Local energies of the XY chain in a transverse field

Each site n ∈ ℤ has a spin ½, with Pauli matrices Xₙ, Yₙ, Zₙ, and

H = Σₙ [−XₙXₙ₊₁ − 0.5 (YₙYₙ₊₁ + Zₙ)].

Bound the ground-state energy per site, e, by Barta's inequality with Jastrow functions.

Bounds are rounded outwards (lower ones down, upper ones and ⟨H⟩ up). Gaps come from the printed bounds.

No off-diagonal element in the z basis is positive. The ground state is then nonnegative, so for any ψ > 0, e is an average of the local energy Hψ/ψ per site over configurations, and at least its minimum.

For ψ = 1 the local energy is −1 on the repeated pattern ↑, 0 on ↓, −1.5 on ↑↓, −4/3 on ↑↑↓ and −1.25 on ↑↑↑↓, and a search of all patterns finds nothing lower than −1.5.

For ψ = Πₙ u^((1/2) Zₙ) v^((1/2) ZₙZₙ₊₁), lowering Zₙ and lowering Zₙ₊₁ multiplies ψ by u⁻² v^(−Zₙ₋₁ − Zₙ₊₂); lowering Zₙ and raising Zₙ₊₁, by v^(−Zₙ₋₁ + Zₙ₊₂) (with the values before the move).

pattern | local energy | at u = 8/5, v = 9/10
↑ | −0.5 − 0.5u⁻²v⁻² | −0.7411
↓ | 0.5 − 0.5u²v⁻² | −1.0802
↑↓ | −1.5v² | −1.2150
↑↑↓ | −7/6 − (1/6)u⁻²v² | −1.2194
↑↑↓↓ | −0.125(u⁻²v² + u²v²) − 0.75v⁻² | −1.2247

Each piece of the local energy depends on at most four consecutive spins, so a configuration is a path through overlapping words, and the lowest is a cycle. The table shows a few, including the lowest from a search of them all, the pattern ↑↑↓↓, so e ≥ −1.2247.

For ψ = Πₙ u^((1/2) Zₙ) v^((1/2) ZₙZₙ₊₁) w^((1/2) ZₙZₙ₊₂), lowering Zₙ and lowering Zₙ₊₁ multiplies ψ by u⁻² v^(−Zₙ₋₁ − Zₙ₊₂) w^(−Zₙ₋₂ − Zₙ₋₁ − Zₙ₊₂ − Zₙ₊₃); lowering Zₙ and raising Zₙ₊₁, by v^(−Zₙ₋₁ + Zₙ₊₂) w^(−Zₙ₋₂ + Zₙ₋₁ − Zₙ₊₂ + Zₙ₊₃).

pattern | local energy | at u = 4/3, v = 4/5, w = 22/23
↑ | −0.5 − 0.5u⁻²v⁻²w⁻⁴ | −1.0250
↓ | 0.5 − 0.5u²v⁻²w⁻⁴ | −1.1592
↑↓ | −1.5v²w⁻⁴ | −1.1468
↑↑↓ | −1/6 − (1/6)u⁻²v² − w² | −1.1416
↑↑↑↓↓ | −0.1 − 0.2u⁻²w² − 0.6v⁻²w² − 0.1u²v²w⁴ | −1.1559
↑↑↓↑↓ | −0.7 − 0.1u⁻²v² − 0.6v²w⁻² | −1.1557
↑↑↑↓↑↓ | −1/6 − (1/6)u⁻² − 0.5(w⁻² + v²w⁻²) | −1.1567

With words of six spins, the search finds no cycle below the pattern ↓, so e ≥ −1.1592.

A matrix-product state of bond dimension 16 gives e ≤ −1.1136. Each row below optimizes one factor for every product of z components of its type. The factors printed above were simplified, so a row of the same type can do better. A gap is the distance to −1.1136 as a fraction of |e| ≈ 1.1136.

products | factors | e ≥ | gap | some lowest patterns | ⟨H⟩ in ψ | time
one site | 1 | −1.5 | 35% | ↑↓ | −0.99999 | 0.01 s
pairs, distance ≤ 1 | 2 | −1.221 | 9.6% | ↑↓, ↑↑↓, ↑↑↓↓ | −1.072 | 0.01 s
pairs, distance ≤ 2 | 3 | −1.156 | 3.8% | ↓, ↑↑↑↓↓, ↑↑↓↑↓ | −1.1099 | 0.01 s
pairs, distance ≤ 3 | 4 | −1.155 | 3.7% | ↓, ↑↑↓, ↑↑↑↓↓ | −1.1071 | 0.03 s
pairs, distance ≤ 4 | 5 | −1.153 | 3.5% | ↓, ↑↑↓, ↑↑↑↓↑↓ | −1.1096 | 0.04 s
pairs, distance ≤ 5 | 6 | −1.152 | 3.4% | ↓, ↑↑↓, ↑↑↑↓↓ | −1.1104 | 0.06 s
pairs, distance ≤ 6 | 7 | −1.150 | 3.3% | ↑↑↓, ↑↑↓↑↓, ↑↑↓↑↑↓↓ | not computed | 0.2 s
degree ≤ 4, distance ≤ 4 | 15 | −1.128 | 1.3% | ↑, ↑↑↓↑↓, ↑↓↓↓↓ | −1.11305 | 0.1 s
degree ≤ 4, distance ≤ 5 | 26 | −1.1227 | 0.82% | ↑, ↑↑↓↑↓, ↑↑↑↑↓↑↓↓ | −1.11306 | 0.4 s

So local energies and that state give −1.1227 ≤ e ≤ −1.1136. The lower bound comes from the optimized factors of the row “degree ≤ 4, distance ≤ 5”, by a separate certificate that is not printed. For comparison, locally translation-invariant density matrices on seven spins give e ≥ −1.1188 (0.6 s), a gap of 0.0052, which is 1.8 times narrower than the 0.0091 of local energies. Altogether, with those density matrices, −1.1188 ≤ e ≤ −1.1136.